Temple and Schur bounds for V₄Cr as a fan of 3 triangles

Sites 1, 2, 3, 4 are V⁴⁺ (s = 1/2); site 5 is Cr³⁺ (s = 3/2). H = Σ J Sᵢ·Sⱼ over 7 bonds (model values, cm⁻¹):
J = 80 on 1–2
J = 60 on 2–3, 3–4
J = 22 on 3–5
J = 20 on 1–5, 2–5, 4–5
Bound E(S), the lowest energy of total spin S, and find the ground state's spin.

Bounds are rounded outwards (lower ones down, upper ones up), and the terms of Schur's sum are rounded up. Errors and differences come from the printed numbers.

With S(…) summing spins, H is H₀ = 80 S₁·S₂ + 60 S(1,2,4)·S₃ + 20 S(1,2,3,4)·S₅ plus V = −60 S₁·S₃ + 2 S₃·S₅. If S(1,2), S(1,2,4) and S(1,2,3,4) have spins a, b and c, H₀ has Kambe's levels ε = 40 a(a+1) − 30 b(b+1) + 20 c(c+1) + 10 S(S+1) − 120. Piece by piece,
  −60 S₁·S₃ ≥ −60×(1/2)×(1/2) = −15
  2 S₃·S₅ ≥ −2×(1/2)×(3/2 + 1) = −2.5
So V ≥ −15 − 2.5 = −17.5.

By Weyl, a sector's nth level is at least its nth ε − 17.5; ρ is this bound for n = 2. Its first Kambe state has ⟨H⟩ = η ≥ E, where each bond of V adds J × projection factors × the dot product of the groups it joins. V's squared elements w to other states follow from 6j symbols, and only nonzero ones are listed. Temple gives E ≥ η − Σw/(ρ − η) if η < ρ. The Schur complement gives E ≥ L if L < ρ and Σ w/(ε − 17.5 − L) ≤ η − L.

S = 3/2, 6 multiplets: (a, b, c) = (0, 1/2, 0) at ε = −105, (1, 3/2, 1) at −75, (0, 1/2, 1) at −65, (1, 1/2, 0) at −25, …
  η = −105 + 0 + 0 = −105, and ρ = −92.5.
  To (0, 1/2, 1) at −65: w = 2²×15/16 = 3.75
  To (1, 1/2, 0) at −25: w = 60²×3/16 = 675
  Temple: E ≥ −105 − 678.75/12.5 ≥ −159.30, worse than Weyl's −122.5.
  Schur: L = −114.5 works, as 3.75/32 + 675/72 ≤ 0.118 + 9.375 = 9.493 ≤ 9.5.

S = 1/2, 4 multiplets: (a, b, c) = (1, 3/2, 1) at ε = −105, (0, 1/2, 1) at −95, (1, 3/2, 2) at −25, (1, 1/2, 1) at −15.
  η = −105 − 60×(1/3)×(−5/4) + 2×(−1/4)×(−5/2) = −78.75, and ρ = −112.5.
  To (0, 1/2, 1) at −95: w = 60²×1/6 = 600
  To (1, 3/2, 2) at −25: w = 2²×15/64 = 0.9375
  To (1, 1/2, 1) at −15: w = 60²×1/18 = 200
  Temple fails, as η ≥ ρ.
  Schur: L = −125.85 works, as 600/13.35 + 0.9375/83.35 + 200/93.35 ≤ 44.944 + 0.012 + 2.143 = 47.099 ≤ 47.1. Weyl's −122.5 is better.

Diagonalization certifies −110.9298 ≤ E(3/2) ≤ −110.9297. Errors from that upper end, relative to η − E ≈ −105 + 110.9297 = 5.9297, with Schur and Ritz keeping the lowest Kambe states exactly:
  Weyl: ≥ −122.5 (195%)
  Temple: ≥ −159.30 (816%)
  1 state: ≥ −114.5 (60%), ≤ −105 (100%)
  2 states: ≥ −114.54 (61%), ≤ −105.00 (100%)
  3 states: ≥ −114.48 (60%), ≤ −105.13 (97.8%)
  5 states: ≥ −110.9299 (<0.01%), ≤ −110.9291 (0.010%)
Schur's bound holds at every size, but need not rise with it.
Second-order perturbation theory, −105 − 3.75/40 − 675/80 ≈ −113.53, is too low by 44% of η − E.

For other spins Weyl gives E(5/2) ≥ −42.5 from (1, 3/2, 1), E(7/2) ≥ 107.5 from (1, 3/2, 2). That leaves S = 1/2 and 3/2 open. With every sector diagonalized, E(1/2) ≤ −114.366 and any other spin has E ≥ −110.9298, so 1/2 is lowest, by at least 3.4362 cm⁻¹.